# Aronszajn's intermediate Hamiltonians, which keep a few squares of a positive perturbation: one C–N π bond and two unpaired electrons of triplet cyanonitrene with its C–N3 bond stretched to 1.55 Å

Triplet cyanonitrene (CN₂, SMILES N#C[N], with its heavy atoms numbered from the left), with its C–N3 bond stretched from 1.21 to 1.55 Å. It lies along z. Bond lengths in Å: N1–C 1.21. We keep 4 electrons in 4 localized ROHF/6-31G orbitals of the triplet, and freeze the other 16. Filled in the mean field: 1 = πx(N1–C). Half filled: 2 = px(N3), 3 = py(N3). Empty: 4 = πx*(N1–C). The exchange integrals (pq|pq) listed below are rounded up, to keep the repulsion positive.

H = Σ h_pq E_pq + ½ Σ (pq|rs) (E_pq E_rs − δ_qr E_ps), where E_pq = a†_p↑ a_q↑ + a†_p↓ a_q↓. It is defined by these rounded integrals, in units of 5 millihartree, with h_pq = h_qp and (pq|rs) = (qp|rs) = (rs|pq). Any others are zero.
h11 = −303, h22 = −335, h33 = −337, h44 = −234, h12 = −17, h14 = 14, h24 = −4
(11|11) = 100, (11|22) = 51, (11|33) = 50, (11|44) = 102, (22|22) = 135, (22|33) = 122, (22|44) = 56, (33|33) = 135, (33|44) = 55, (44|44) = 109
(12|12) = 5, (13|13) = 1, (14|14) = 31, (23|23) = 7, (24|24) = 6, (34|34) = 1
(11|12) = −8, (11|14) = 4, (11|24) = −8, (22|12) = 13, (22|14) = −8, (22|24) = 16, (33|12) = 12, (33|14) = −8, (33|24) = 14, (44|12) = −8, (44|14) = 3, (44|24) = −8
(12|14) = −6, (12|24) = 4, (13|23) = 1, (14|24) = −6, (23|34) = 1

Proved bounds are rounded outwards, and the gaps between them come from the printed numbers. Means, estimates and other approximate numbers below are rounded one at a time, so a list of them can miss its exact total in the last digit, and one that shows as zero may just be small.

Let E be the lowest energy of 4 electrons in a triplet. The plan is to write H = B + V, where B's spectrum is known and V is positive, and then to keep just enough of V. We use the whole space to decide what to keep. But the proof needs V's action on only a few states, so it also works when there are infinitely many, provided that B has only finitely many levels, and no continuum, below E. Write n1 = E_11, T12 = E_12 + E_21 and so on.

## A trial state

H is small enough to diagonalize numerically, so we use the ground state and its energy to choose a short trial state, allowing up to nine configurations and 30 determinants in all. For an upper bound, mix these configurations, where |2↑↑0⟩ means a†_1↑ a†_1↓ a†_2↑ a†_3↑ acting on the vacuum, and so on:
φ1 = |2↑↑0⟩
φ2 = |0↑↑2⟩
φ3 = |02↑↑⟩
φ4 = |↑↑↑↓⟩ − 2|↑↓↑↑⟩ + |↓↑↑↑⟩
φ5 = |↑0↑2⟩
The determinant |2↑↑0⟩ has the energy −2·303 − 335 − 337 + 100 + 2·51 + 2·50 + 122 − 5 − 1 − 7 = −867. By the Slater–Condon rules, the lower triangle of ⟨φi|H + 867|φj⟩ is
φ1: 0
φ2: 31, 166
φ3: −6, 18, 158
φ4: 12, −12, −16, 387
φ5: 6, −16, 4, 19, 199
Take ψ = 100 φ1 − 19 φ2 + 6 φ3 − 3 φ4 − 4 φ5. Then ⟨ψ|H + 867|ψ⟩ = −71783 and ⟨ψ|ψ⟩ = 10467, so E ≤ −867 − 71783/10467 ≤ −873.85.

## Choosing the solvable part

Taking V to be the whole repulsion would leave a lowest energy of about −1321, which is far too low. So put only the repulsion of the density's fluctuation into V. That is ½ Σ (pq|rs) δE_pq δE_rs, with each δE measured from its mean in φ1, and an exact Cholesky factorization shows that it is a sum of squares. What it leaves of H is
−659 − 70.5 n1 − 52.5 n2 − 52 n3 + 7.5 n4 − 8 T12 + 0.5 T14 + 8.5 T24
Squaring a_p ± a_q and its adjoint bounds each ±T_pq by n_p + n_q, by 4 − n_p − n_q, and so by 2. Use the first if φ1 has fewer than two electrons in p and q, the second if it has more, and otherwise 2. Putting those squares into V too leaves
B = −692 − 62.5 n1 − 53 n2 − 52 n3 − n4

From here on, measure energies from −867, so that the upper bound from ψ is −6.85. With the occupations written in a row, the lowest of B's 15 triplet levels are
−55 for 2110, −45.5 for 1210, −44.5 for 1120, −4 for 2101, −3 for 2011, 5.5 for 1201
Each square that we keep will have rank one, so adding it to B can lift only one level past a given energy. So a tight bound needs a square for each level of B below E. If no level lies between E and the energy of ψ, that is three squares.

## Keeping one square

Since V = H − B is positive, the Cauchy–Schwarz inequality gives V ≥ V|ψ⟩⟨ψ|V/⟨ψ|V|ψ⟩. More generally, for several states u,
V ≥ Σ V|u_j⟩ (S⁻¹)_jk ⟨u_k|V, with S_jk = ⟨u_j|V|u_k⟩,
because the difference is (1 − R)† V (1 − R), for R = Σ |u_j⟩ (S⁻¹)_jk ⟨u_k|V. Call B plus the right-hand side H′. It acts on each u just as H does, so it is best to start with a good trial state.
For the normalized ψ, V has a mean of about 43.2, and Vψ has a length of about 49.3, with 91% of its weight on 2110 and 8.2% on 0112, leaving out any smaller parts.

The lowest levels of H′ are now about −45.51, −44.50 and −6.84. In its lowest state, the part of V that has been left out has a mean of about 120.39.

## The second square

Let w be the lowest state of H′, normalized, and V′ the part of V that is left out. Adding a state χ to the u raises the energy of w by ⟨χ|V′|w⟩²/⟨χ|V′|χ⟩, but the lowest level can't rise past the present second one. For each new square, we evaluate that formula for every configuration of up to six determinants that the u don't already span. The leading candidates are those in the top three, either by that formula or by their weight in w. Here are the leading candidates out of 15 configurations, with computed values.

|2↑↑0⟩: weight 0.002 in w, raises its energy by 0.87, new lowest level −45.03
|↑2↑0⟩: weight 0.998 in w, raises its energy by 120.39, new lowest level −44.50
|↑↓↑↑⟩ − |↓↑↑↑⟩: weight 0.000 in w, raises its energy by 6.18, new lowest level −44.50
3|↑↑↑↓⟩ − |↑↑↓↑⟩ − |↑↓↑↑⟩ − |↓↑↑↑⟩: weight 0.000 in w, raises its energy by 4.99, new lowest level −44.50
|0↑↑2⟩: weight 0.000 in w, raises its energy by 0.26, new lowest level −45.37

Take χ1 = |↑2↑0⟩. For the normalized χ1, V has a mean of about 120.5, and Vχ1 has a length of about 125.3, with 93% of its weight on 1210 and 5.7% on 1111, leaving out any smaller parts.

The lowest levels of H′ are now about −44.50, −6.93 and −4.00. In its lowest state, the part of V that has been left out has a mean of about 116.50.

## The third square

|2↑↑0⟩: weight 0.000 in w, raises its energy by 0.00, new lowest level −44.50
|2↑0↑⟩: weight 0.000 in w, raises its energy by 0.00, new lowest level −44.50
|↑↑20⟩: weight 1.000 in w, raises its energy by 116.50, new lowest level −6.93
|↑02↑⟩: weight 0.000 in w, raises its energy by 7.06, new lowest level −41.43
|0↑2↑⟩: weight 0.000 in w, raises its energy by 1.42, new lowest level −44.06

Take χ2 = |↑↑20⟩. For the normalized χ2, V has a mean of about 116.5, and Vχ2 has a length of about 119.2, with 96% of its weight on 1120 and 3.1% on 1021, leaving out any smaller parts.

The lowest levels of H′ are now about −6.93, −4.00 and −3.13. In its lowest state, the part of V that has been left out has a mean of about 0.21.
The lowest level is now within about 12% of the upper bound, which is our rule for stopping.

## Proving the bound

Completing squares in two different orders shows that the number of levels of H′ below L is the number of levels of B below L, less the number of negative eigenvalues of the Weinstein–Aronszajn matrix
W_jk = S_jk + ⟨u_j|V (B − L)⁻¹ V|u_k⟩.
Take L = −6.93, which has three levels of B below it. With the states as written, and not normalized, the lower triangle of W is about
ψ: −984.21
χ1: −415.22, −176.05
χ2: 0, 0, −205.90
Gaussian elimination in exact arithmetic, on the unrounded matrix, gives pivots of about −984, −0.88 and −206, of which three are negative. So H′ has no level below L, and E ≥ −867 − 6.93 = −873.93.

## Result

So −873.93 ≤ E ≤ −873.85 is proved for this Hamiltonian. The window is 0.08 wide (about 0.40 millihartree), against the 6.85 by which the upper bound lies below the mean-field determinant. Diagonalizing in floating point gives E ≈ −873.89, which isn't part of the proof.

# The same method for one C–N π bond and two unpaired electrons of triplet cyanonitrene with its C–N3 bond stretched to 1.80 Å

Triplet cyanonitrene (CN₂, SMILES N#C[N], with its heavy atoms numbered from the left), with its C–N3 bond stretched from 1.21 to 1.80 Å. It lies along z. Bond lengths in Å: N1–C 1.21. We keep 4 electrons in 4 localized ROHF/6-31G orbitals of the triplet, and freeze the other 16. Filled in the mean field: 1 = πx(N1–C). Half filled: 2 = px(N3), 3 = py(N3). Empty: 4 = πx*(N1–C). The exchange integrals (pq|pq) listed below are rounded up, to keep the repulsion positive.

H = Σ h_pq E_pq + ½ Σ (pq|rs) (E_pq E_rs − δ_qr E_ps), where E_pq = a†_p↑ a_q↑ + a†_p↓ a_q↓. It is defined by these rounded integrals, in millihartree, with h_pq = h_qp and (pq|rs) = (qp|rs) = (rs|pq). Any others are zero.
h11 = −1434, h22 = −1678, h33 = −1681, h44 = −1103, h12 = −53, h14 = 57, h24 = −13
(11|11) = 504, (11|22) = 221, (11|33) = 219, (11|44) = 514, (22|22) = 711, (22|33) = 639, (22|44) = 240, (33|33) = 711, (33|44) = 236, (44|44) = 547
(12|12) = 9, (13|13) = 1, (14|14) = 160, (23|23) = 36, (24|24) = 10, (34|34) = 1
(11|12) = −30, (11|14) = 33, (11|24) = −24, (22|12) = 44, (22|14) = −43, (22|24) = 53, (33|12) = 39, (33|14) = −43, (33|24) = 46, (44|12) = −28, (44|14) = 19, (44|24) = −24
(12|14) = −19, (12|24) = 8, (13|23) = 3, (14|24) = −18, (23|34) = 4

Let E be the lowest energy of 4 electrons in a triplet.

## A trial state

H is small enough to diagonalize numerically, so we use the ground state and its energy to choose a short trial state, allowing up to nine configurations and 30 determinants in all. For an upper bound, mix these configurations, where |2↑↑0⟩ means a†_1↑ a†_1↓ a†_2↑ a†_3↑ acting on the vacuum, and so on:
φ1 = |2↑↑0⟩
φ2 = |0↑↑2⟩
φ3 = |02↑↑⟩
φ4 = |↑0↑2⟩
φ5 = |↑↑↑↓⟩ − 2|↑↓↑↑⟩ + |↓↑↑↑⟩
The determinant |2↑↑0⟩ has the energy −2·1434 − 1678 − 1681 + 504 + 2·221 + 2·219 + 639 − 9 − 1 − 36 = −4250. By the Slater–Condon rules, the lower triangle of ⟨φi|H + 4250|φj⟩ is
φ1: 0
φ2: 160, 776
φ3: −19, 62, 768
φ4: 18, −55, 8, 1033
φ5: 24, −24, −54, 49, 1553
Take ψ = 100 φ1 − 20 φ2 + 4 φ3 − 3 φ4 − φ5. Then ⟨ψ|H + 4250|ψ⟩ = −354208 and ⟨ψ|ψ⟩ = 10431, so E ≤ −4250 − 354208/10431 ≤ −4283.9.

## Choosing the solvable part

Taking V to be the whole repulsion would leave a lowest energy of about −6492, which is far too low. So put only the repulsion of the density's fluctuation into V. That is ½ Σ (pq|rs) δE_pq δE_rs, with each δE measured from its mean in φ1, and an exact Cholesky factorization shows that it is a sum of squares. What it leaves of H is
−3238 − 323 n1 − 269 n2 − 267.5 n3 + 42 n4 − 29.5 T12 + 7 T14 + 31 T24
Squaring a_p ± a_q and its adjoint bounds each ±T_pq by n_p + n_q, by 4 − n_p − n_q, and so by 2. Use the first if φ1 has fewer than two electrons in p and q, the second if it has more, and otherwise 2. Putting those squares into V too leaves
B = −3370 − 293.5 n1 − 270.5 n2 − 267.5 n3 + 11 n4

From here on, measure energies from −4250, so that the upper bound from ψ is −33.9. With the occupations written in a row, the lowest of B's 15 triplet levels are
−245 for 2110, −222 for 1210, −219 for 1120, 33.5 for 2101, 36.5 for 2011, 56.5 for 1201
Each square that we keep will have rank one, so adding it to B can lift only one level past a given energy. So a tight bound needs a square for each level of B below E. If no level lies between E and the energy of ψ, that is three squares.

## Keeping one square

For the normalized ψ, V has a mean of about 187, and Vψ has a length of about 222, with 87% of its weight on 2110 and 13% on 0112, leaving out any smaller parts.

The lowest levels of H′ are now about −222.0, −219.0 and −34.2. In its lowest state, the part of V that has been left out has a mean of about 605.0.

## The second square

Here are the leading candidates out of 15 configurations, with computed values.

|2↑↑0⟩: weight 0.000 in w, raises its energy by 0.2, new lowest level −221.9
|↑2↑0⟩: weight 1.000 in w, raises its energy by 605.0, new lowest level −219.0
|↑↓↑↑⟩ − |↓↑↑↑⟩: weight 0.000 in w, raises its energy by 17.2, new lowest level −219.0
3|↑↑↑↓⟩ − |↑↑↓↑⟩ − |↑↓↑↑⟩ − |↓↑↑↑⟩: weight 0.000 in w, raises its energy by 13.7, new lowest level −219.0
|0↑↑2⟩: weight 0.000 in w, raises its energy by 0.7, new lowest level −221.6

Take χ1 = |↑2↑0⟩. For the normalized χ1, V has a mean of about 605, and Vχ1 has a length of about 619, with 96% of its weight on 1210, 2.6% on 1111 and 1.7% on 0211, leaving out any smaller parts.

The lowest levels of H′ are now about −219.0, −34.3 and 33.5. In its lowest state, the part of V that has been left out has a mean of about 597.0.

## The third square

|2↑↑0⟩: weight 0.000 in w, raises its energy by 0.0, new lowest level −219.0
|2↑0↑⟩: weight 0.000 in w, raises its energy by 0.0, new lowest level −219.0
|↑↑20⟩: weight 1.000 in w, raises its energy by 597.0, new lowest level −34.3
|↑02↑⟩: weight 0.000 in w, raises its energy by 18.7, new lowest level −209.5
|0↑2↑⟩: weight 0.000 in w, raises its energy by 9.5, new lowest level −216.1

Take χ2 = |↑↑20⟩. For the normalized χ2, V has a mean of about 597, and Vχ2 has a length of about 606, with 97% of its weight on 1120 and 1.7% on 0121, leaving out any smaller parts.

The lowest levels of H′ are now about −34.3, 33.5 and 36.2. In its lowest state, the part of V that has been left out has a mean of about 1.2.
The lowest level is now within about 12% of the upper bound, which is our rule for stopping.

## Proving the bound

Take L = −34.4, which has three levels of B below it. With the states as written, and not normalized, the lower triangle of W is about
ψ: −1651
χ1: −907, −1181
χ2: 0, 0, −1230
Gaussian elimination in exact arithmetic, on the unrounded matrix, gives pivots of about −1651, −683 and −1230, of which three are negative. So H′ has no level below L, and E ≥ −4250 − 34.4 = −4284.4.

## Result

So −4284.4 ≤ E ≤ −4283.9 is proved for this Hamiltonian. The window is 0.5 millihartree wide, against the 33.9 by which the upper bound lies below the mean-field determinant. Diagonalizing in floating point gives E ≈ −4284.1, which isn't part of the proof.

# The same method for one C–N π bond and two unpaired electrons of triplet cyanonitrene with its C–N3 bond stretched to 2.45 Å

Triplet cyanonitrene (CN₂, SMILES N#C[N], with its heavy atoms numbered from the left), with its C–N3 bond stretched from 1.21 to 2.45 Å. It lies along z. Bond lengths in Å: N1–C 1.21. We keep 4 electrons in 4 localized ROHF/6-31G orbitals of the triplet, and freeze the other 16. Filled in the mean field: 1 = πx(N1–C). Half filled: 2 = px(N3), 3 = py(N3). Empty: 4 = πx*(N1–C). The exchange integrals (pq|pq) listed below are rounded up, to keep the repulsion positive.

H = Σ h_pq E_pq + ½ Σ (pq|rs) (E_pq E_rs − δ_qr E_ps), where E_pq = a†_p↑ a_q↑ + a†_p↓ a_q↓. It is defined by these rounded integrals, in units of 5 millihartree, with h_pq = h_qp and (pq|rs) = (qp|rs) = (rs|pq). Any others are zero.
h11 = −260, h22 = −334, h33 = −334, h44 = −193, h12 = −3, h14 = 4, h24 = −1
(11|11) = 102, (11|22) = 34, (11|33) = 34, (11|44) = 103, (22|22) = 148, (22|33) = 133, (22|44) = 36, (33|33) = 148, (33|44) = 36, (44|44) = 109
(12|12) = 1, (14|14) = 33, (23|23) = 8, (24|24) = 1
(11|12) = −2, (11|14) = 9, (11|24) = −1, (22|12) = 3, (22|14) = −6, (22|24) = 3, (33|12) = 3, (33|14) = −6, (33|24) = 3, (44|12) = −2, (44|14) = 4, (44|24) = −1
(12|14) = −1, (14|24) = −1

Let E be the lowest energy of 4 electrons in a triplet.

## A trial state

H is small enough to diagonalize numerically, so we use the ground state and its energy to choose a short trial state, allowing up to nine configurations and 30 determinants in all. For an upper bound, mix these configurations, where |2↑↑0⟩ means a†_1↑ a†_1↓ a†_2↑ a†_3↑ acting on the vacuum, and so on:
φ1 = |2↑↑0⟩
φ2 = |0↑↑2⟩
φ3 = |↑↑↑↓⟩ − |↓↑↑↑⟩
The determinant |2↑↑0⟩ has the energy −2·260 − 334 − 334 + 102 + 2·34 + 2·34 + 133 − 1 − 8 = −826. By the Slater–Condon rules, the lower triangle of ⟨φi|H + 826|φj⟩ is
φ1: 0
φ2: 33, 149
φ3: 2, −8, 210
Take ψ = 50 φ1 − 11 φ2 − φ3. Then ⟨ψ|H + 826|ψ⟩ = −18437 and ⟨ψ|ψ⟩ = 2623, so E ≤ −826 − 18437/2623 ≤ −833.02.

## Choosing the solvable part

Taking V to be the whole repulsion would leave a lowest energy of about −1262, which is far too low. So put only the repulsion of the density's fluctuation into V. That is ½ Σ (pq|rs) δE_pq δE_rs, with each δE measured from its mean in φ1, and an exact Cholesky factorization shows that it is a sum of squares. What it leaves of H is
−621 − 56 n1 − 64 n2 − 63 n3 + 13.5 n4 − T12 + 3.5 T14 + 2.5 T24
Squaring a_p ± a_q and its adjoint bounds each ±T_pq by n_p + n_q, by 4 − n_p − n_q, and so by 2. Use the first if φ1 has fewer than two electrons in p and q, the second if it has more, and otherwise 2. Putting those squares into V too leaves
B = −632 − 55 n1 − 65.5 n2 − 63 n3 + 11 n4

From here on, measure energies from −826, so that the upper bound from ψ is −7.02. With the occupations written in a row, the lowest of B's 15 triplet levels are
−55 for 1210, −52.5 for 1120, −44.5 for 2110, 11 for 0211, 13.5 for 0121, 19 for 1201
Each square that we keep will have rank one, so adding it to B can lift only one level past a given energy. So a tight bound needs a square for each level of B below E. If no level lies between E and the energy of ψ, that is three squares.

## Keeping one square

For the normalized ψ, V has a mean of about 31.3, and Vψ has a length of about 41.2, with 78% of its weight on 2110 and 22% on 0112, leaving out any smaller parts.

The lowest levels of H′ are now about −54.99, −52.50 and −7.25. In its lowest state, the part of V that has been left out has a mean of about 125.90.

## The second square

Here are the leading candidates out of 15 configurations, with computed values.

|2↑↑0⟩: weight 0.001 in w, raises its energy by 0.06, new lowest level −54.95
|↑2↑0⟩: weight 0.999 in w, raises its energy by 125.90, new lowest level −52.50
|↑↓↑↑⟩ − |↓↑↑↑⟩: weight 0.000 in w, raises its energy by 0.46, new lowest level −54.73
|02↑↑⟩: weight 0.000 in w, raises its energy by 1.46, new lowest level −54.51
|0↑↑2⟩: weight 0.000 in w, raises its energy by 0.08, new lowest level −54.93

Take χ1 = |↑2↑0⟩. For the normalized χ1, V has a mean of about 126.0, and Vχ1 has a length of about 127.0, with 99% of its weight on 1210, leaving out any smaller parts.

The lowest levels of H′ are now about −52.50, −7.26 and 9.54. In its lowest state, the part of V that has been left out has a mean of about 123.50.

## The third square

|2↑↑0⟩: weight 0.000 in w, raises its energy by 0.00, new lowest level −52.50
|2↑0↑⟩: weight 0.000 in w, raises its energy by 0.00, new lowest level −52.50
|↑↑20⟩: weight 1.000 in w, raises its energy by 123.50, new lowest level −7.26
|↑02↑⟩: weight 0.000 in w, raises its energy by 0.64, new lowest level −52.08
|0↑2↑⟩: weight 0.000 in w, raises its energy by 1.50, new lowest level −52.00

Take χ2 = |↑↑20⟩. For the normalized χ2, V has a mean of about 123.5, and Vχ2 has a length of about 124.4, with 99% of its weight on 1120, leaving out any smaller parts.

The lowest levels of H′ are now about −7.26, 9.54 and 11.75. In its lowest state, the part of V that has been left out has a mean of about 1.28.
The lowest level is now within about 12% of the upper bound, which is our rule for stopping.

## Proving the bound

Take L = −7.27, which has three levels of B below it. With the states as written, and not normalized, the lower triangle of W is about
ψ: −53.2
χ1: 83.1, −194
χ2: 0, 0, −203
Gaussian elimination in exact arithmetic, on the unrounded matrix, gives pivots of about −53, −65 and −203, of which three are negative. So H′ has no level below L, and E ≥ −826 − 7.27 = −833.27.

## Result

So −833.27 ≤ E ≤ −833.02 is proved for this Hamiltonian. The window is 0.25 wide (about 1.3 millihartree), against the 7.02 by which the upper bound lies below the mean-field determinant. Diagonalizing in floating point gives E ≈ −833.09, which isn't part of the proof.

# The same method for two C–H σ bonds of housane with its C2–H9 bond stretched to 2.05 Å

Housane (C₅H₈, SMILES C1CC2CC12, with its heavy atoms numbered from the left), with its C2–H9 bond stretched from 1.09 to 2.05 Å. Bond lengths in Å: C2–H8 1.09. We keep 4 electrons in 4 localized RHF/6-31G orbitals, and freeze the other 34. Filled in the mean field: 1 = σ(C2–H9), 2 = σ(C2–H8). Empty: 3 = σ*(C2–H9), 4 = σ*(C2–H8). The exchange integrals (pq|pq) listed below are rounded up, to keep the repulsion positive.

H = Σ h_pq E_pq + ½ Σ (pq|rs) (E_pq E_rs − δ_qr E_ps), where E_pq = a†_p↑ a_q↑ + a†_p↓ a_q↓. It is defined by these rounded integrals, in units of 5 millihartree, with h_pq = h_qp and (pq|rs) = (qp|rs) = (rs|pq). Any others are zero.
h11 = −289, h22 = −405, h33 = −267, h44 = −222, h12 = −10, h13 = −40, h14 = −8, h23 = −7, h24 = −23, h34 = −12
(11|11) = 91, (11|22) = 64, (11|33) = 91, (11|44) = 63, (22|22) = 139, (22|33) = 78, (22|44) = 129, (33|33) = 101, (33|44) = 78, (44|44) = 129
(12|12) = 4, (13|13) = 32, (14|14) = 3, (23|23) = 6, (24|24) = 32, (34|34) = 5
(11|12) = 4, (11|13) = −5, (11|23) = 4, (11|24) = 11, (11|34) = 2, (22|12) = −2, (22|13) = 25, (22|14) = 6, (22|23) = −1, (22|24) = 2, (33|12) = 3, (33|13) = 5, (33|23) = 4, (33|24) = 18, (33|34) = 1, (44|12) = −2, (44|13) = 25, (44|14) = 5, (44|23) = −1, (44|24) = −2
(12|13) = 1, (12|14) = 1, (12|23) = 4, (12|24) = 3, (12|34) = 3, (13|14) = 2, (13|23) = 1, (13|24) = 9, (13|34) = −2, (14|23) = 2, (14|24) = −2, (14|34) = 3, (23|24) = 2, (23|34) = 4, (24|34) = −1

Let E be the lowest energy of 4 electrons in a singlet.

## A trial state

H is small enough to diagonalize numerically, so we use the ground state and its energy to choose a short trial state, allowing up to nine configurations and 30 determinants in all. For an upper bound, mix these configurations, where |02↑↓⟩ means a†_2↑ a†_2↓ a†_3↑ a†_4↓ acting on the vacuum, and so on:
φ1 = |2200⟩
φ2 = |0220⟩
φ3 = |2002⟩
φ4 = |↑↑↓↓⟩ + |↑↓↑↓⟩ − 2|↑↓↓↑⟩ − 2|↓↑↑↓⟩ + |↓↑↓↑⟩ + |↓↓↑↑⟩
φ5 = |0022⟩
φ6 = |02↑↓⟩ − |02↓↑⟩
φ7 = |↑2↓0⟩ − |↓2↑0⟩
φ8 = |2020⟩
φ9 = |0↑2↓⟩ − |0↓2↑⟩
The determinant |2200⟩ has the energy −2·289 − 2·405 + 91 + 139 + 4·64 − 2·4 = −910. By the Slater–Condon rules, the lower triangle of ⟨φi|H + 910|φj⟩ is
φ1: 0
φ2: 32, 106
φ3: 32, 0, 354
φ4: −54, −36, −36, 3090
φ5: 0, 32, 32, −54, 464
φ6: 4, −26, 0, −54, −4, 418
φ7: 2, 22, 0, −42, 0, −2, 160
φ8: 6, 4, 5, 18, 3, 0, −8, 290
φ9: 0, 22, 0, −72, 14, 6, 32, 2, 624
Take ψ = 200 φ1 − 57 φ2 − 18 φ3 + 3 φ4 + 5 φ5 − 5 φ6 + 5 φ7 − 3 φ8 + 2 φ9. Then ⟨ψ|H + 910|ψ⟩ = −557434 and ⟨ψ|ψ⟩ = 43823, so E ≤ −910 − 557434/43823 ≤ −922.72.

## Choosing the solvable part

Taking V to be the whole repulsion would leave a lowest energy of about −1458, which is far too low. So put only the repulsion of the density's fluctuation into V. That is ½ Σ (pq|rs) δE_pq δE_rs, with each δE measured from its mean in φ1, and an exact Cholesky factorization shows that it is a sum of squares. What it leaves of H is
−716 − 44 n1 − 89.5 n2 − n3 + 77.5 n4 − 6.5 T12 − 3.5 T13 + T14 − 2.5 T23 + 0.5 T24 − 10.5 T34
Squaring a_p ± a_q and its adjoint bounds each ±T_pq by n_p + n_q, by 4 − n_p − n_q, and so by 2. Use the first if φ1 has fewer than two electrons in p and q, the second if it has more, and otherwise 2. Putting those squares into V too leaves
B = −757 − 37.5 n1 − 83 n2 − 11.5 n3 + 67 n4

From here on, measure energies from −910, so that the upper bound from ψ is −12.72. With the occupations written in a row, the lowest of B's 20 singlet levels are
−88 for 2200, −62 for 1210, −36 for 0220, −16.5 for 2110, 9.5 for 1120, 16.5 for 1201, 42.5 for 0211
Each square that we keep will have rank one, so adding it to B can lift only one level past a given energy. So a tight bound needs a square for each level of B below E. If no level lies between E and the energy of ψ, that is four squares.

## Keeping one square

For the normalized ψ, V has a mean of about 68.3, and Vψ has a length of about 75.1, with 91% of its weight on 2200 and 6.1% on 2002, leaving out any smaller parts.

The lowest levels of H′ are now about −62.03, −37.36 and −16.54. In its lowest state, the part of V that has been left out has a mean of about 141.69.

## The second square

Here are the leading candidates out of 20 configurations, with computed values.

|2200⟩: weight 0.002 in w, raises its energy by 0.10, new lowest level −62.01
|2↑0↓⟩ − |2↓0↑⟩: weight 0.000 in w, raises its energy by 1.59, new lowest level −61.31
|↑2↓0⟩ − |↓2↑0⟩: weight 0.998 in w, raises its energy by 141.65, new lowest level −37.79
|↑0↓2⟩ − |↓0↑2⟩: weight 0.000 in w, raises its energy by 5.18, new lowest level −58.98
|0220⟩: weight 0.000 in w, raises its energy by 1.32, new lowest level −61.85

Take χ1 = |↑2↓0⟩ − |↓2↑0⟩. For the normalized χ1, V has a mean of about 142.0, and Vχ1 has a length of about 149.0, with 91% of its weight on 1210 and 4.6% on 1012, leaving out any smaller parts.

The lowest levels of H′ are now about −37.79, −16.70 and −13.01. In its lowest state, the part of V that has been left out has a mean of about 148.27.

## The third square

|2200⟩: weight 0.082 in w, raises its energy by 127.82, new lowest level −16.75
|2002⟩: weight 0.000 in w, raises its energy by 0.09, new lowest level −37.74
|0220⟩: weight 0.900 in w, raises its energy by 148.19, new lowest level −16.73
|0022⟩: weight 0.000 in w, raises its energy by 5.25, new lowest level −34.73

Take χ2 = |0220⟩. For the normalized χ2, V has a mean of about 142.0, and Vχ2 has a length of about 153.2, with 86% of its weight on 0220, 4.4% on 2200 and 4.4% on 0022, leaving out any smaller parts.

The lowest levels of H′ are now about −16.73, −13.01 and 9.10. In its lowest state, the part of V that has been left out has a mean of about 122.71.

## The fourth square

|2200⟩: weight 0.012 in w, raises its energy by 0.05, new lowest level −16.71
|2↑↓0⟩ − |2↓↑0⟩: weight 0.982 in w, raises its energy by 122.68, new lowest level −13.06
|20↑↓⟩ − |20↓↑⟩: weight 0.000 in w, raises its energy by 2.47, new lowest level −15.60
|↑20↓⟩ − |↓20↑⟩: weight 0.000 in w, raises its energy by 0.00, new lowest level −16.73
|↑↓20⟩ − |↓↑20⟩: weight 0.000 in w, raises its energy by 3.74, new lowest level −16.17

Take χ3 = |2↑↓0⟩ − |2↓↑0⟩. For the normalized χ3, V has a mean of about 125.5, and Vχ3 has a length of about 130.1, with 93% of its weight on 2110, 3.1% on 1120 and 2.4% on 2011, leaving out any smaller parts.

The lowest levels of H′ are now about −13.06, 8.21 and 15.56. In its lowest state, the part of V that has been left out has a mean of about 0.63.
The lowest level is now within about 12% of the upper bound, which is our rule for stopping.

## Proving the bound

Take L = −13.07, which has four levels of B below it. With the states as written, and not normalized, the lower triangle of W is about
ψ: −2643
χ1: 158, −562
χ2: 214, −170, −737
χ3: 4393, −539, 67.0, −8878
Gaussian elimination in exact arithmetic, on the unrounded matrix, gives pivots of about −2643, −552, −675 and −1066, of which four are negative. So H′ has no level below L, and E ≥ −910 − 13.07 = −923.07.

## Result

So −923.07 ≤ E ≤ −922.72 is proved for this Hamiltonian. The window is 0.35 wide (about 1.7 millihartree), against the 12.72 by which the upper bound lies below the mean-field determinant. Diagonalizing in floating point gives E ≈ −922.86, which isn't part of the proof.